Raising a lower bound a few pairs of Majorana operators at a time: the π electrons of the radical C=C(C)[O]

The radical C₃H₅O (SMILES C=C(C)[O], with its heavy atoms numbered from the left). Bond lengths in Å: C2–O 1.23. We keep 3 electrons in 3 localized ROHF/cc-pVDZ orbitals of the doublet, and freeze the other 28. Filled in the mean field: 1 = π(C2–O). Half filled: 2 = p(C1). Empty: 3 = π*(C2–O).

Let a_p and b_p remove an up and a down electron from orbital p, and E_pq = a_p†a_q + b_p†b_q. Then H = Σ h_pq E_pq + ½ Σ (pq|rs) (E_pq E_rs − δ_qr E_ps) is defined by these rounded integrals, with h_pq = h_qp and (pq|rs) = (qp|rs) = (rs|pq). Any others are set to zero. That can drop small repulsion integrals, apart from their mean field, which we add to h. With that and the rounding, this H is only a model of the active space. Energies are in millihartree.
h11 = −1347, h22 = −946, h33 = −860, h12 = 31, h13 = 36, h23 = −112
(11|11) = 561, (11|22) = 294, (11|33) = 486, (22|22) = 486, (22|33) = 347, (33|33) = 528
(12|12) = 45, (13|13) = 127, (23|23) = 59
(11|12) = −76, (11|13) = −63, (11|23) = 84, (22|12) = 45, (22|13) = 10, (22|23) = −70, (33|12) = −18, (33|13) = 37, (33|23) = 53
(12|13) = 56, (12|23) = −36, (13|23) = −16

Number the spin orbitals so that c_p = a_p and c_(p+3) = b_p. Take the Majorana operators x_j = c_j† + c_j and w_j = c_j† − c_j, the second without its usual factor of i, to keep everything real. They all anticommute, and x_j† = x_j, w_j† = −w_j, x_j² = 1 and w_j² = −1. The occupation of spin orbital j is (1 − x_j w_j)/2. Then H is this sum:
−1747.75 + 186.25 x1w1 − 2.75 x1w2 − 25.5 x1w3 + 2.75 w1x2 + 25.5 w1x3 + 57 x2w2 + 32.25 x2w3 − 32.25 w2x3 − 72 x3w3 + 186.25 x4w4 − 2.75 x4w5 − 25.5 x4w6 + 2.75 w4x5 + 25.5 w4x6 + 57 x5w5 + 32.25 x5w6 − 32.25 w5x6 − 72 x6w6 + 62.25 x1w1x2w2 + 7 x1w1x2w3 − 7 x1w1w2x3 + 89.75 x1w1x3w3 + 140.25 x1w1x4w4 − 19 x1w1x4w5 − 15.75 x1w1x4w6 + 19 x1w1w4x5 + 15.75 x1w1w4x6 + 73.5 x1w1x5w5 + 21 x1w1x5w6 − 21 x1w1w5x6 + 121.5 x1w1x6w6 + 11.5 x1x2w2w3 − 0.5 x1w2x3w3 − 19 x1w2x4w4 + 11.25 x1w2x4w5 + 14 x1w2x4w6 − 11.25 x1w2w4x5 − 14 x1w2w4x6 + 11.25 x1w2x5w5 − 9 x1w2x5w6 + 9 x1w2w5x6 − 4.5 x1w2x6w6 − 15.75 x1w3x4w4 + 14 x1w3x4w5 + 31.75 x1w3x4w6 − 14 x1w3w4x5 − 31.75 x1w3w4x6 + 2.5 x1w3x5w5 − 4 x1w3x5w6 + 4 x1w3w5x6 + 9.25 x1w3x6w6 − 11.5 w1x2w2x3 + 0.5 w1x2x3w3 + 19 w1x2x4w4 − 11.25 w1x2x4w5 − 14 w1x2x4w6 + 11.25 w1x2w4x5 + 14 w1x2w4x6 − 11.25 w1x2x5w5 + 9 w1x2x5w6 − 9 w1x2w5x6 + 4.5 w1x2x6w6 + 15.75 w1x3x4w4 − 14 w1x3x4w5 − 31.75 w1x3x4w6 + 14 w1x3w4x5 + 31.75 w1x3w4x6 − 2.5 w1x3x5w5 + 4 w1x3x5w6 − 4 w1x3w5x6 − 9.25 w1x3x6w6 + 72 x2w2x3w3 + 73.5 x2w2x4w4 + 11.25 x2w2x4w5 + 2.5 x2w2x4w6 − 11.25 x2w2w4x5 − 2.5 x2w2w4x6 + 121.5 x2w2x5w5 − 17.5 x2w2x5w6 + 17.5 x2w2w5x6 + 86.75 x2w2x6w6 + 21 x2w3x4w4 − 9 x2w3x4w5 − 4 x2w3x4w6 + 9 x2w3w4x5 + 4 x2w3w4x6 − 17.5 x2w3x5w5 + 14.75 x2w3x5w6 − 14.75 x2w3w5x6 + 13.25 x2w3x6w6 − 21 w2x3x4w4 + 9 w2x3x4w5 + 4 w2x3x4w6 − 9 w2x3w4x5 − 4 w2x3w4x6 + 17.5 w2x3x5w5 − 14.75 w2x3x5w6 + 14.75 w2x3w5x6 − 13.25 w2x3x6w6 + 121.5 x3w3x4w4 − 4.5 x3w3x4w5 + 9.25 x3w3x4w6 + 4.5 x3w3w4x5 − 9.25 x3w3w4x6 + 86.75 x3w3x5w5 + 13.25 x3w3x5w6 − 13.25 x3w3w5x6 + 132 x3w3x6w6 + 62.25 x4w4x5w5 + 7 x4w4x5w6 − 7 x4w4w5x6 + 89.75 x4w4x6w6 + 11.5 x4x5w5w6 − 0.5 x4w5x6w6 − 11.5 w4x5w5x6 + 0.5 w4x5x6w6 + 72 x5w5x6w6

E₀ is the lowest energy of this finite-basis H for N↑ = 2 up and N↓ = 1 down electrons. ⟨H⟩ is linear in the moments, the expectation values of products of Majorana operators. As H is real, we can take the state to be real. Then products that are minus their own adjoint have moment zero, and so do those that change N↑ by an odd number. Minimizing ⟨H⟩ over all values of the moments that meet a chosen set of necessary conditions is a semidefinite program, and gives a lower bound (the moment or sum-of-squares hierarchy, or bootstrap).

The conditions that we impose are:
- Box bounds: every moment is within ±1.
- The square O†O has ⟨O†O⟩ ≥ 0 for every real combination O of the operators in a chosen basis, so that their moment matrix ⟨A†B⟩ is positive semidefinite. The basis can hold 1 and any product of two Majorana operators. The matrix has two blocks: mixed, for those that change N↑ by one, and same-spin, for the others. A moment enters the program when it first appears in H or in a condition, so a larger basis can bring new unknowns. So we test a candidate on the known part of its matrix, leaving out the operators whose products with it are new moments.
- Sum rules: ⟨(2N↑ − 4)P⟩ = ⟨(2N↓ − 2)P⟩ = 0 for every operator P that the basis can hold, where 2N↑ = 3 − x1w1 − x2w2 − x3w3 and 2N↓ = 3 − x4w4 − x5w5 − x6w6.

This H is small enough to diagonalize, so we do that first. To make a trial state, we take the main kets of the exact lowest state, and optimize and round their amplitudes. This trial state, which we don't normalize, gives an upper bound. Its kets give the occupations of the spin orbitals, whose creators stand in that order.
ψ = 500|110100⟩ + 69|011001⟩ + 51|101010⟩ + 41|110010⟩ + 38|011010⟩ + 38|110001⟩ + 13|011100⟩ + 6|101001⟩
Its energy is U ≈ −2563.445, and its correlation energy, counted from its first ket, is 27. By the gap we mean U minus the lower bound, and by a gain or loss a rise or fall of the lower bound. We also use E₀ to judge our progress and decide when to stop.

We start with these operators in the basis:
Block same-spin: 1, x1w1, x1x2, x1w2, x1x3, x1w3, w1x2, w1w2, w1x3, w1w3, x2w2, x2x3, x2w3, w2x3, w2w3, x3w3
The bound is then −3540.

At each step we look for single operators or small groups that would rule out the current minimizer, and shortlist them, mainly by cheap estimates that use ψ. We try each candidate by solving again, and keep the one that raises the bound most per operator. Those that we show or work through are picked afterwards: the winner, and a sample that favours large gains and violations. Choices are made before rounding, and ties or very near ties are broken arbitrarily. Gains, losses and computed bounds follow from the rounded gaps, so a very small gain or loss shows as zero. Moments, matrix entries, weights and other diagnostics are each rounded from unrounded values, so they can disagree in the last digits, or show as zero when small. Numbers are computed in floating point unless they are called proved. Proved bounds are rounded outwards, and the windows between them come from the printed numbers, as do percentages. By the minimizer we mean the optimal moments, taken near their analytic centre if they aren't unique.

The dual solution is a certificate: it writes ⟨H⟩ as the bound plus nonnegative terms, such as weighted squares. A term's slack is its value in ψ, so the slacks add up to the gap and show where the bound, or ψ, falls short. In a tight certificate, an operator's square can therefore have a large weight only if the operator nearly annihilates ψ. A certificate's split into squares isn't unique, so squares that we quote in different places can come from different splits.

Step 1. The gap is 977. We try 23 candidates, and show 8.
(a) The minimizer has ⟨w5x6⟩ = 1 (0.03 in ψ; coefficient −32.25 in ⟨H⟩, counting every term with this moment), ⟨x4w6⟩ = 1 (−0.15 in ψ; coefficient −25.5 in ⟨H⟩), ⟨x4w4w5x6⟩ = 1 (0.03 in ψ; coefficient −7 in ⟨H⟩), ⟨x4w4⟩ = −1 and ⟨x4w5x6w6⟩ = −1. For O = w5x6 − 0.8 x4w4 + 0.8 x4w6 − 1,
⟨O†O⟩ = 3.28 − 1.6⟨x4w4w5x6⟩ + 1.6⟨x4w5x6w6⟩ − 2⟨w5x6⟩ + 1.6⟨x4w4⟩ − 1.6⟨x4w6⟩ = 3.28 − 1.60 − 1.60 − 2.00 − 1.60 − 1.60 = −5.12, against 1.7 in ψ.
Adding x4w4, x4w6 and w5x6 would constrain ⟨x2w2w5x6⟩, ⟨x3w3x4w4⟩, ⟨x1w1x4w4⟩, ⟨x1w3x4w6⟩ and 27 more, whose box-bound terms have slack 33 + 31 + 27 + 23 + 264 = 378. They gain 455, and separately they gain 176, 147 and 87.
(b) The minimizer has ⟨x1w1x4w4⟩ = −1 (0.95 in ψ) and ⟨x1w1⟩ = −0.97. For O = x1w1 + x4w4 + 1,
⟨O†O⟩ = 3 + 2⟨x1w1x4w4⟩ + 2⟨x1w1⟩ + 2⟨x4w4⟩ = 3.00 − 2.00 − 1.94 − 2.00 = −2.94, against 1.2 in ψ.
Adding x4w4 would constrain ⟨x3w3x4w4⟩, ⟨x1w1x4w4⟩, ⟨x1w3x4w4⟩, ⟨w1x3x4w4⟩ and 6 more, whose box-bound terms have slack 31 + 27 + 19 + 19 + 48 = 144. It gains 176.
Gains from other candidates: x4w4, x4w6 and x5w6 → 452; x4w4, w4x6 and x5w6 → 455; x4w6 → 147; x5w5 → 119; x6w6 → 16; x1w4, w1x4 and w1w4 → 62.
We keep x4w4. To see why x4w4 and the constant go together, note that x4w4|110100⟩ = −|110100⟩. So this ket of ψ is annihilated by x4w4 + 1. Its square averages to 0.18 in ψ, against 1.0 for x4w4 alone. The new certificate has x4w4 in the square of x4w4 + 0.5 x1w1 − 0.42 x1w3 + 1.56 + …, with weight 30.

In tables, O combines the new operators, and perhaps some already in the basis, so that its square has a negative average at the minimizer.

Step 2. The gap is 801. We try 23 candidates, and show 7.
Terms with most slack, taking at most one from each block: 34(1 − ⟨x2w2x5w6⟩) has 33; 34(1 + ⟨x2w2w5x6⟩) has 33; 32(1 + ⟨x1w3x4w6⟩) has 23.
The off-diagonal moments that lower the minimizer's energy most, relative to ψ, are ⟨x5w6⟩ = −1 (−0.03 in ψ; coefficient 32.25 in ⟨H⟩), ⟨w5x6⟩ = 1 (0.03 in ψ; coefficient −32.25 in ⟨H⟩) and ⟨x4w6⟩ = 1 (−0.15 in ψ; coefficient −25.5 in ⟨H⟩).
The minimizer has ⟨x5w6⟩ = −1 (−0.03 in ψ; coefficient 32.25 in ⟨H⟩), ⟨x4w4x5w6⟩ = −1 (−0.03 in ψ; coefficient 7 in ⟨H⟩) and ⟨x4w4⟩ = −1. For O = x4w4 + x5w6 + 1,
⟨O†O⟩ = 3 + 2⟨x4w4x5w6⟩ + 2⟨x4w4⟩ + 2⟨x5w6⟩ = 3.00 − 2.00 − 2.00 − 2.00 = −3.00, against 1.0 in ψ.
Adding x5w6 would constrain ⟨x2w2x5w6⟩, ⟨x2w3x5w6⟩, ⟨w2x3x5w6⟩, ⟨x5w6⟩ and 7 more, whose box-bound terms have slack 33 + 15 + 15 + 11 + 44 = 118. It gains 133.
Other candidates:
add | O | ⟨O†O⟩ | in ψ | gain
x4w6 | x3w3 + x4w6 + 0.6 x2w2 − 0.6 | −3.4 | 1.3 | 144
x4w6, w4x6, w5x6 | x1w1 − 0.9 w5x6 − 0.8 x4w6 + 0.4 w4x6 + 1 | −7.6 | 2.0 | 364
x4w6, w5x6 | x1w1 − x4w6 − w5x6 + 1 | −8.0 | 1.7 | 279
w4x6, x5w6, w5x6 | x1w1 + x5w6 + 0.8 w4x6 − 0.8 w5x6 + 1 | −11 | 0.5 | 385
w5x6 | x4w4 − w5x6 − 0.6 x2w2 + 0.6 | −3.4 | 1.1 | 133
x2w5, w2x4, w2w5 | x2w5 + w2x4 + w2w5 | −3.0 | 1.0 | 5
We keep x4w6.

Step 3. The gap is 657. We try 22 candidates, and show 7.
(a) The minimizer has ⟨x1w1x5w6⟩ = −1 (−0.01 in ψ; coefficient 21 in ⟨H⟩), ⟨x1w1w4x6⟩ = −1 (−0.14 in ψ; coefficient 15.75 in ⟨H⟩), ⟨w4x5x6w6⟩ = 1 (0.16 in ψ; coefficient 0.5 in ⟨H⟩) and ⟨x1w1w4x5⟩ = −1. For O = x1w1 + 0.9 w4x6 + 0.9 x5w6 + 0.5 w4x5,
⟨O†O⟩ = 2.87 + 1.8⟨x1w1w4x6⟩ + 1.8⟨x1w1x5w6⟩ + ⟨x1w1w4x5⟩ − 1.62⟨w4x5x6w6⟩ = 2.87 − 1.80 − 1.80 − 1.00 − 1.62 = −3.35, against 2.2 in ψ.
Adding w4x5, w4x6 and x5w6 would constrain ⟨x2w2x5w6⟩, ⟨x1w3w4x6⟩, ⟨w1x3w4x6⟩, ⟨x2w2w4x5⟩ and 23 more, whose box-bound terms have slack 33 + 23 + 23 + 18 + 216 = 313. They gain 311, and separately they gain 84, 84 and 132.
(b) The minimizer has ⟨w5x6⟩ = 1 (0.03 in ψ; coefficient −32.25 in ⟨H⟩), ⟨x4w4w5x6⟩ = 1 (0.03 in ψ; coefficient −7 in ⟨H⟩) and ⟨x4w4⟩ = −0.98. For O = x4w4 − w5x6 + 1,
⟨O†O⟩ = 3 − 2⟨x4w4w5x6⟩ + 2⟨x4w4⟩ − 2⟨w5x6⟩ = 3.00 − 2.00 − 1.96 − 2.00 = −2.96, against 1.0 in ψ.
Adding w5x6 would constrain ⟨x2w2w5x6⟩, ⟨x2w3w5x6⟩, ⟨w2x3w5x6⟩, ⟨w5x6⟩ and 7 more, whose box-bound terms have slack 33 + 15 + 15 + 11 + 44 = 118. It gains 135.
Gains from other candidates: x5w5, w5w6 and x6w6 → 156; x5w5 and x6w6 → 107; x5w6 → 132; x6w6 → 107; x2w4, x2x5 and w2x5 → 5.
We keep w5x6. The new certificate has w5x6 in the square of x1w1 + 0.94 x4w4 − 0.65 w5x6 + 0.38 x2w3 + 1.21 + …, with weight 30, and its cross terms with w5x6 supply all of the coefficient −14.75 of ⟨x2w3w5x6⟩ in ⟨H⟩.

Step 4. The gap is 522. We try 22 candidates, and show 7.
Terms with most slack: 31(1 − ⟨x2w2x5w6⟩) has 30; 32(1 − ⟨x1w3w4x6⟩) has 23.
Off the diagonal, the energy is lowered most by ⟨x1w3w4x6⟩ = 1 (0.27 in ψ; coefficient −31.75 in ⟨H⟩), ⟨w1x3w4x6⟩ = −1 (−0.27 in ψ; coefficient 31.75 in ⟨H⟩), ⟨x1w1x5w6⟩ = −1 (−0.01 in ψ; coefficient 21 in ⟨H⟩) and ⟨x2w3x5w5⟩ = 1 (0.01 in ψ; coefficient −17.5 in ⟨H⟩).
The minimizer has ⟨x1w2x5w5⟩ = −1 (0.01 in ψ; coefficient 11.25 in ⟨H⟩), ⟨w1x2x5w5⟩ = 1 (−0.01 in ψ; coefficient −11.25 in ⟨H⟩) and ⟨x1w1x2w2⟩ = 0.88. For O = x1w2 − w1x2 + x5w5,
⟨O†O⟩ = 3 − 2⟨x1w1x2w2⟩ + 2⟨x1w2x5w5⟩ − 2⟨w1x2x5w5⟩ = 3.00 − 1.76 − 2.00 − 2.00 = −2.76, against 1.2 in ψ.
Adding x5w5 would constrain ⟨x1w2x5w5⟩, ⟨w1x2x5w5⟩, ⟨x2w3x5w5⟩, ⟨w2x3x5w5⟩ and 4 more, whose box-bound terms have slack 16 + 16 + 16 + 16 + 18 = 82. It gains 113.
Other candidates:
add | O | ⟨O†O⟩ | in ψ | gain
x4w5, w4x5, x5w6 | x1w1 − x2w2 + 0.8 x5w6 − 0.6 x4w5 + 0.5 w4x5 | −5.8 | 1.8 | 279
x4w5, w4x6, x5w6 | x1w2 − w1x2 − 0.8 x5w6 + 0.7 x4w5 − 0.7 w4x6 | −7.4 | 1.4 | 287
x4w5, x5w6 | x1w1 − x2w2 − 0.9 x4w5 + 0.9 x5w6 | −5.9 | 1.5 | 198
w4x5 | w4x5 + 0.8 x1w1 − 0.8 x2w2 + 0.5 w1x3 | −2.9 | 1.1 | 88
x5w6 | x5w6 + 0.8 x1w1 − 0.8 x2w2 + 0.5 w1x3 | −2.9 | 1.2 | 106
x2x5, w2w4, w2w5 | x2x5 + 0.7 w2w4 + 0.7 w2w5 | −0.82 | 0.84 | 14
We keep x5w5. Note that x5w5|110100⟩ = −x4w4|110100⟩. So this ket of ψ is annihilated by x5w5 + x4w4. Its square averages to 0.10 in ψ, against 1.0 for x5w5 alone. The new certificate has x5w5 in the square of x5w5 + 0.81 x4w4 − 0.74 x1w1 − 0.71 x3w3 + …, with weight 56.

Step 5. The gap is 409. We try 22 candidates, and show 7.
add | O | ⟨O†O⟩ | in ψ | gain
x4w5 | x4w5 − 0.8 x1w1 + 0.8 x2w2 + 0.5 x1w3 | −2.9 | 1.1 | 92
x4w5, w4x5, x5w6 | x1w1 − x2w2 + 0.7 x5w6 − 0.5 x4w5 + 0.5 w4x5 | −5.2 | 1.5 | 277
w4x5 | w4x5 + 0.8 x1w1 − 0.8 x2w2 + 0.5 w1x3 | −2.9 | 1.1 | 91
w4x5, w4x6, x5w6 | x1w2 − w1x2 − 0.7 w4x5 − 0.6 w4x6 − 0.6 x5w6 | −6.1 | 1.2 | 284
x5w6 | x5w6 + 0.8 x1w1 − 0.8 x2w2 + 0.5 w1x3 | −2.9 | 1.2 | 101
x2x5, w3x6, w3w6 | w3w6 + 0.7 x2x5 − 0.7 w3x6 | −0.81 | 0.67 | 13
w2x5, x3x6, x3w6 | x3w6 + 0.7 w2x5 − 0.7 x3x6 | −0.81 | 0.67 | 13
We keep x5w6. Note that x5w6|110100⟩ = w5x6|110100⟩. So this ket of ψ is annihilated by x5w6 − w5x6. Its square averages to 0.18 in ψ, against 1.0 for x5w6 alone. The new certificate has x5w6 in the square of x4w4 + 0.92 x1w1 + 0.83 x5w5 − 0.72 w5x6 + 0.72 x5w6 + 0.35 x2w3 + …, with weight 29, and its cross terms with x5w6 supply all of the coefficient 14.75 of ⟨x2w3x5w6⟩ in ⟨H⟩.

Step 6. The gap is 308. We try 22 candidates, and show 8.
Off the diagonal, the energy is lowered most by ⟨x1w3w4x6⟩ = 1 (0.27 in ψ; coefficient −31.75 in ⟨H⟩), ⟨w1x3w4x6⟩ = −1 (−0.27 in ψ; coefficient 31.75 in ⟨H⟩), ⟨x1w1x4w5⟩ = 1 (0.15 in ψ; coefficient −19 in ⟨H⟩) and ⟨x1w1w4x5⟩ = −1 (−0.15 in ψ; coefficient 19 in ⟨H⟩).
add | O | ⟨O†O⟩ | in ψ | gain
x4w5 | x4w5 − 0.8 x1w1 + 0.8 x2w2 − 0.5 w1x3 | −2.9 | 1.1 | 92
x4w5, w4x5, w4x6 | x1w2 − w1x2 − 0.7 w4x6 + 0.5 x4w5 − 0.5 w4x5 | −5.2 | 1.6 | 269
x4x6 | x4w6 − 0.9 x4x6 + 0.6 x3w3 − 0.3 w1x3 − 0.5 | −0.24 | 0.038 | 7
w4x5 | w4x5 + 0.8 x1w1 − 0.8 x2w2 + 0.5 w1x3 | −2.9 | 1.1 | 92
w4x6 | x1w2 − w1x2 − w4x6 | −2.9 | 1.1 | 88
x2x4, x2w4, w2w5 | x2x4 + 0.7 x2w4 + 0.7 w2w5 | −0.82 | 0.93 | 14
x2w4, w2x5, w2w5 | w2x5 + 0.7 x2w4 − 0.7 w2w5 | −0.82 | 0.87 | 14
x2x5, x2w5, w2w4 | x2x5 − 0.7 x2w5 + 0.7 w2w4 | −0.82 | 0.87 | 14
We keep x4w5.

Step 7. The gap is 215.6. We try 22 candidates, and show 9.
(a) The minimizer has ⟨x2w2w4x5⟩ = 1 (−0.16 in ψ; coefficient −11.25 in ⟨H⟩), ⟨x1w1w4x5⟩ = −1 (−0.15 in ψ; coefficient 19 in ⟨H⟩) and ⟨x1w1x2w2⟩ = 0.89. For O = x1w1 − x2w2 + w4x5,
⟨O†O⟩ = 3 − 2⟨x1w1x2w2⟩ + 2⟨x1w1w4x5⟩ − 2⟨x2w2w4x5⟩ = 3.00 − 1.78 − 2.00 − 2.00 = −2.78, against 1.2 in ψ.
Adding w4x5 would constrain ⟨x2w2w4x5⟩, ⟨x1w1w4x5⟩, ⟨x1w3w4x5⟩, ⟨w1x3w4x5⟩ and 4 more, whose box-bound terms have slack 18 + 12 + 12 + 12 + 37 = 91. It gains 83.9.
(b) The minimizer has ⟨x1w2w4x6⟩ = 1 (0.00 in ψ; coefficient −14 in ⟨H⟩) and ⟨w1x2w4x6⟩ = −1 (0.00 in ψ; coefficient 14 in ⟨H⟩). For O = x1w2 − w1x2 − w4x6,
⟨O†O⟩ = 3 − 2⟨x1w1x2w2⟩ − 2⟨x1w2w4x6⟩ + 2⟨w1x2w4x6⟩ = 3.00 − 1.78 − 2.00 − 2.00 = −2.78, against 1.1 in ψ.
Adding w4x6 would constrain ⟨x1w3w4x6⟩, ⟨w1x3w4x6⟩, ⟨x1w1w4x6⟩, ⟨x1w2w4x6⟩ and 4 more, whose box-bound terms have slack 23 + 23 + 16 + 14 + 28 = 104. It gains 91.1.
Gains from other candidates: x4x5 → 3.8; w4w5 → 3.8; x1x6, w2w4 and w3w4 → 11.1; w1w4, x2x6 and x2w6 → 12.9; w1x6, x2w4 and x3w4 → 11.1; x2w4, w2w4 and w2x5 → 14.2; x2x5, w2w4 and w2x5 → 14.2.
We keep w4x6. The new certificate has w4x6 in the square of x1w3 − w1x3 − 0.64 w4x6 − 1.22 + …, with weight 25, and its cross terms with w4x6 supply all of the coefficient 31.75 of ⟨w1x3w4x6⟩ in ⟨H⟩.

Step 8. The gap is 124.5. We try 22 candidates, and show 8.
Terms with most slack: the square of x4w4 − 0.87 x1w3 + 0.87 w1x3 + 1.17 + … with weight 30 has 23; 16(1 − ⟨x2w2w4x5⟩) has 18; 15(1 + ⟨x1w1w4x5⟩) has 12.
Off the diagonal, the energy is lowered most by ⟨x1w1w4x5⟩ = −1 (−0.15 in ψ; coefficient 19 in ⟨H⟩), ⟨x2w2w4x5⟩ = 1 (−0.16 in ψ; coefficient −11.25 in ⟨H⟩) and ⟨x1w3w4x5⟩ = 1 (0.15 in ψ; coefficient −14 in ⟨H⟩).
add | O | ⟨O†O⟩ | in ψ | gain
x4x5 | x4w5 − 0.9 x4x5 − 0.5 x1w1 + 0.4 x2w2 | −0.12 | 0.10 | 2.7
x4x6 | x4w6 − 0.8 x4x6 − 0.4 w1x3 + 0.3 x3w3 | −0.31 | 0.070 | 23.3
w4x5 | w4x5 − 0.8 x1w2 + 0.8 w1x2 + 0.5 x2w3 | −2.8 | 1.1 | 85.2
w4w5 | x4w5 + 0.9 w4w5 − 0.6 x1w1 + 0.4 x2w2 − 0.3 w5x6 | −0.17 | 0.21 | 2.6
x1x5, x1w5, w1w4 | x1x5 − 0.7 x1w5 − 0.7 w1w4 | −0.80 | 0.43 | 11.0
w1w4, x3x5, x3w5 | x3x5 + 0.7 w1w4 − 0.7 x3w5 | −0.80 | 0.43 | 10.7
x2w4, x2x5, w2x5 | w2x5 + 0.8 x2w4 + 0.7 x2x5 | −1.0 | 0.84 | 13.0
x2x5, w2w4, w2x5 | x2x5 + 0.8 w2w4 + 0.7 w2x5 | −1.0 | 0.84 | 13.0
We keep w4x5.

Step 9. The gap is 39.3. We try 22 candidates.
Terms with most slack: the square of x4w4 − 0.93 x1w3 + 0.93 w1x3 + 1.23 + … with weight 27 has 26.
Off the diagonal, the energy is lowered most by ⟨x1w3x4w6⟩ = −0.46 (−0.27 in ψ; coefficient 31.75 in ⟨H⟩), ⟨x1w3w4x6⟩ = 0.46 (0.27 in ψ; coefficient −31.75 in ⟨H⟩), ⟨w1x3x4w6⟩ = 0.46 (0.27 in ψ; coefficient −31.75 in ⟨H⟩) and ⟨w1x3w4x6⟩ = −0.46 (−0.27 in ψ; coefficient 31.75 in ⟨H⟩).
As a check, we then solve for each operator not yet in block same-spin, with these gains: x4x5 → 10.9; x4x6 → 25.2; w4w5 → 10.9; w4w6 → 25.2; x5x6 → 0.3; w5w6 → 0.3; x6w6 → 0.0.
The best of these is also the best of our candidates. We keep x4x6. Note that x4x6|110100⟩ = x4w6|110100⟩. So this ket of ψ is annihilated by x4x6 − x4w6. Its square averages to 0.10 in ψ, against 1.0 for x4x6 alone. The new certificate has x4x6 in the square of x4x6 − 0.75 x4w6 + 0.27 x5w5 + 0.27 w4x6 + …, with weight 93.

Step 10. The gap is 14.13. We try 9 candidates.
Off the diagonal, the energy is lowered most by ⟨x1w1x4w5⟩ = 0.41 (0.15 in ψ; coefficient −19 in ⟨H⟩), ⟨x1w1w4x5⟩ = −0.40 (−0.15 in ψ; coefficient 19 in ⟨H⟩) and ⟨x3w3x5w6⟩ = −0.31 (0.01 in ψ; coefficient 13.25 in ⟨H⟩).
As a check, we then solve for each operator not yet in block same-spin, with these gains: x4x5 → 7.66; w4w5 → 6.06; w4w6 → 1.40; x5x6 → 1.09; w5w6 → 0.55; x6w6 → 0.00.
The best of these is also the best of our candidates. We keep x4x5. Note that x4x5|110100⟩ = x4w5|110100⟩. So this ket of ψ is annihilated by x4x5 − x4w5. Its square averages to 0.087 in ψ, against 1.0 for x4x5 alone. The new certificate has x4x5 in the square of x4x5 − 0.75 x4w5 + 0.71 x1w1 + 0.8 + …, with weight 31.

Step 11. The gap is 6.47. We try 5 candidates.
Terms with most slack: the square of x4x6 + 0.68 x4w4 + 0.65 w4x6 + 0.95 + … with weight 36 has 5.1.
Off the diagonal, the energy is lowered most by ⟨x3w3x5w6⟩ = −0.16 (0.01 in ψ; coefficient 13.25 in ⟨H⟩), ⟨x4w6⟩ = −0.08 (−0.15 in ψ; coefficient −25.5 in ⟨H⟩), ⟨w4x6⟩ = 0.08 (0.15 in ψ; coefficient 25.5 in ⟨H⟩) and ⟨x1w3x4w6⟩ = −0.300 (−0.267 in ψ; coefficient 31.75 in ⟨H⟩).
As a check, we then solve for each operator not yet in block same-spin, with these gains: w4w5 → 0.27; w4w6 → 0.79; x5x6 → 0.20; w5w6 → 0.06; x6w6 → 0.00.
The best of these is also the best of our candidates. We keep w4w6. The new certificate has w4w6 in the square of w4x6 − 0.97 w4w6 + 0.41 x4w6 − 0.39 x4x6 + …, with weight 90.

Step 12. The gap is 5.68. We try 4 candidates.
Gains from some candidates: w4w5 → 0.17; x5x6 → 0.05; x5x6, w5w6 and x6w6 → 0.42; w5w6 → 0.05.
A larger group can help where its members can't. So when progress is slow, we may also add many of a block's operators at once, and repeatedly drop those that the certificate needs least. Of the groups along the way that are small enough for one step (never over 14) and keep over 15% of the gain that the pruning starts with, we take the one that gains most per operator. Blocks that lack fewer than four operators are left out. A dash means that the operators added gain too little to be worth pruning, or that pruning left no such group.
block | missing operators | gain from all | group left by pruning | its gain | per operator
same-spin | 4 | 0.60 | w4w5, x5x6, w5w6, x6w6 | 0.60 | 0.15
mixed | 36 | 5.68 | x1x6, w1x6, w1w6, w3w4 | 1.23 | 0.31
We keep x1x6, w1x6, w1w6 and w3w4.

Steps 13 to 17, showing only what we keep:
step | gap | add | O | ⟨O†O⟩ | in ψ | gain
13 | 4.45 | x1w6 | x1x6 − w1w6 − 0.9 x1w6 + 0.9 w1x6 + 0.5 w3w4 | −0.12 | 0.025 | 1.44
14 | 3.01 | x3x4 | x1x6 + w1x6 − w1w6 − 0.96 x1w6 − 0.3 x3x4 + 0.3 w3w4 | −0.013 | 0.010 | 0.23
15 | 2.783 | x1x5, x1w5 | w1x6 − w1w6 + 0.7 x1x5 − 0.7 x1w5 + 0.4 w3w4 | −0.036 | 0.023 | 0.377
16 | 2.406 | x5x6 | x2w2 + 0.9 x5w5 + 0.6 x5x6 − 0.6 x5w6 + 0.4 x3w3 + 0.3 x4w4 | −0.018 | 0.0040 | 0.247
17 | 2.159 | w5w6 | x2w2 + x5w5 + 0.7 w5x6 − 0.7 w5w6 + 0.3 x1w2 − 0.3 w1x2 | −0.028 | 0.0079 | 0.571

With 21 operators added, the bound is −2565.033 and the gap is 1.588. We stop here to keep the program small.

Gains from completing one block: same-spin → 0.166; mixed → 1.586.
Putting every allowed operator into the basis would leave a gap of 0.002.

The sum-of-squares certificate for the conditions that we chose, rounded to rational numbers and verified in exact arithmetic, proves E₀ ≥ −2565.033. These are some of its main squares:
weight | operator | slack
1312 | x2w3 + w2w3 + 0.98 x2x3 + 0.98 w2x3 + … | 0.01
292 | x1w2 + 0.96 x1x2 + 0.95 w1w2 + 0.91 w1x2 + … | 0.06
95 | x1w1 − 0.9 x5w5 − 0.52 w5x6 + 1.02 + … | 0.28
30 | w1w6 − 0.99 w1x6 − 0.78 x1x6 + 0.72 x1w6 + … | 0.12

With the trial state, we have proved −2565.033 ≤ E₀ ≤ −2563.444, a window of 1.589, or 5.9% of ψ's correlation energy. Our earlier diagonalization gave E₀ ≈ −2563.447, so the lower bound is off by 1.586 and the upper by 0.003.